Testing the harmonic approximation for a sech-type well on the line

(a) A particle on the line has H = −d²/dx² + V with V = −6 sech²x − 4 sech⁶x (ħ²/2m = 1). E₀ is its lowest energy. Let C be the estimate of E₀ from the harmonic approximation at the minimum of V. Prove or refute the claim E₀ ≥ C.
(b) As in (a), with V = −6 sech²x − 12 sech⁶x.
(c) As in (a), with V = −6 sech²x − 60 sech⁶x.

Bounds are rounded outwards (lower ones down, upper ones up), and in the proof C is rounded towards E₀. Gaps and percentages come from the rounded numbers as printed.

(a) The ground state has no node, so work among even states. Put y = sech²x ∈ (0, 1], so that y′ = −2y tanh x, tanh²x = 1 − y and V = −6y − 4y³.

V is least at x = 0, where V ≈ −10 + 18x², a 1-dimensional oscillator. So C = −10 + √18 = 3√2 − 10 > −5.7574.

The state ψ = (sech x)^a has ⟨yⁿ⁺¹⟩/⟨yⁿ⟩ = 2(a + n)/(2a + 2n + 1), and kinetic energy a²/(2a + 1). So ⟨H⟩ = a²/(2a + 1) − 12a/(2a + 1) − 32a(a + 1)(a + 2)/((2a + 1)(2a + 3)(2a + 5)), which has a minimum near a = 3.06, and a = 3 gives E₀ ≤ 9/7 − 36/7 − 640/231 = −1531/231 < −6.6277. That is less than C, so the claim is false.

A valid lower bound. For real W(x), integrating ‖ψ′ + Wψ‖² by parts gives H = A†A + U, with A = d/dx + W and U = V + W′ − W². As A†A ≥ 0, E₀ ≥ inf U, and a number lies under U if the difference can be written with no negative term. With W = (a + by) tanh x, U = −a² + (a² − 2ab + a − 2b − 6)y + (2ab − b² + 3b)y² + (b² − 4)y³, and inf U is largest near a = 2.31 and b = 1.04. For W = (23/10 + 21y/20) tanh x,
  W′ = y/5 + 63y²/20 and W² = 529/100 − 23y/50 − 1491y²/400 − 441y³/400
  U = −529/100 − 267y/50 + 2751y²/400 − 1159y³/400
  U + 1331/200 = (y − 2/3)²(59689/20400 − 1159y/400) + (3/34)(y − 77/90)² ≥ 0
so E₀ ≥ −1331/200 = −6.655.

So −6.6550 ≤ E₀ ≤ −6.6277, a gap of 0.81% of the zero-point energy (3.37). Numerically (uncertified) E₀ ≈ −6.63241. On the same scale the lower bound misses it by 0.67%, and the upper by 0.14%. C ≈ −5.75736 lies above the numerical E₀ by 26% of that scale.

(b) Put y = sech²x ∈ (0, 1], so that y′ = −2y tanh x, tanh²x = 1 − y and V = −6y − 12y³.

V is least at x = 0, where V ≈ −18 + 42x², a 1-dimensional oscillator. So C = −18 + √42 > −11.52.

The state ψ = (sech x)^a has ⟨yⁿ⁺¹⟩/⟨yⁿ⟩ = 2(a + n)/(2a + 2n + 1), and kinetic energy a²/(2a + 1). So ⟨H⟩ = a²/(2a + 1) − 12a/(2a + 1) − 96a(a + 1)(a + 2)/((2a + 1)(2a + 3)(2a + 5)), which has a minimum near a = 4.90, and a = 5 gives E₀ ≤ 25/11 − 60/11 − 1344/143 = −1799/143 < −12.58. That is less than C, so the claim is false.

A valid lower bound. With W = ay tanh x, U = −(2a + 6)y + (3a − a²)y² + (a² − 12)y³, and inf U is largest near a = 5.13. For W = 5y tanh x,
  W′ = 15y² − 10y and W² = 25y² − 25y³
  U = −16y − 10y² + 13y³
  U + 327/25 = 327/25 − 16y − 10y² + 13y³ = (y − 19/20)²(1991/560 + 13y) + (6241/560)(y − 1487/1580)² ≥ 0
so E₀ ≥ −327/25 = −13.08.

So −13.08 ≤ E₀ ≤ −12.58, a gap of 9.2% of the zero-point energy (5.41). Numerically (uncertified) E₀ ≈ −12.592. On the same scale the lower bound misses it by 9.0%, and the upper by 0.22%. C ≈ −11.519 lies above the numerical E₀ by 20% of that scale.

(c) Put y = sech²x ∈ (0, 1], so that y′ = −2y tanh x, tanh²x = 1 − y and V = −6y − 60y³.

V is least at x = 0, where V ≈ −66 + 186x², a 1-dimensional oscillator. So C = −66 + √186 > −52.362.

The state ψ = (sech x)^a has ⟨yⁿ⁺¹⟩/⟨yⁿ⟩ = 2(a + n)/(2a + 2n + 1), and kinetic energy a²/(2a + 1). So ⟨H⟩ = a²/(2a + 1) − 12a/(2a + 1) − 480a(a + 1)(a + 2)/((2a + 1)(2a + 3)(2a + 5)), which has a minimum near a = 11.8, and a = 12 gives E₀ ≤ 144/25 − 144/25 − 23296/435 = −23296/435 < −53.554. That is less than C, so the claim is false.

A valid lower bound. With W = ay tanh x, U = −(2a + 6)y + (3a − a²)y² + (a² − 60)y³, and inf U is largest near a = 12.2. For W = (37y/3) tanh x,
  W′ = 37y² − 74y/3 and W² = 1369y²/9 − 1369y³/9
  U = −92y/3 − 1036y²/9 + 829y³/9
  U + 2703/50 = 2703/50 − 92y/3 − 1036y²/9 + 829y³/9 = (y − 19/20)²(599/10 + 829y/9) + 1/4000 + 47y/3600 ≥ 0
so E₀ ≥ −2703/50 = −54.06.

So −54.060 ≤ E₀ ≤ −53.554, a gap of 4.1% of the zero-point energy (12.4). Numerically (uncertified) E₀ ≈ −53.5666. On the same scale the lower bound misses it by 4.0%, and the upper by 0.10%. C ≈ −52.3618 lies above the numerical E₀ by 9.7% of that scale.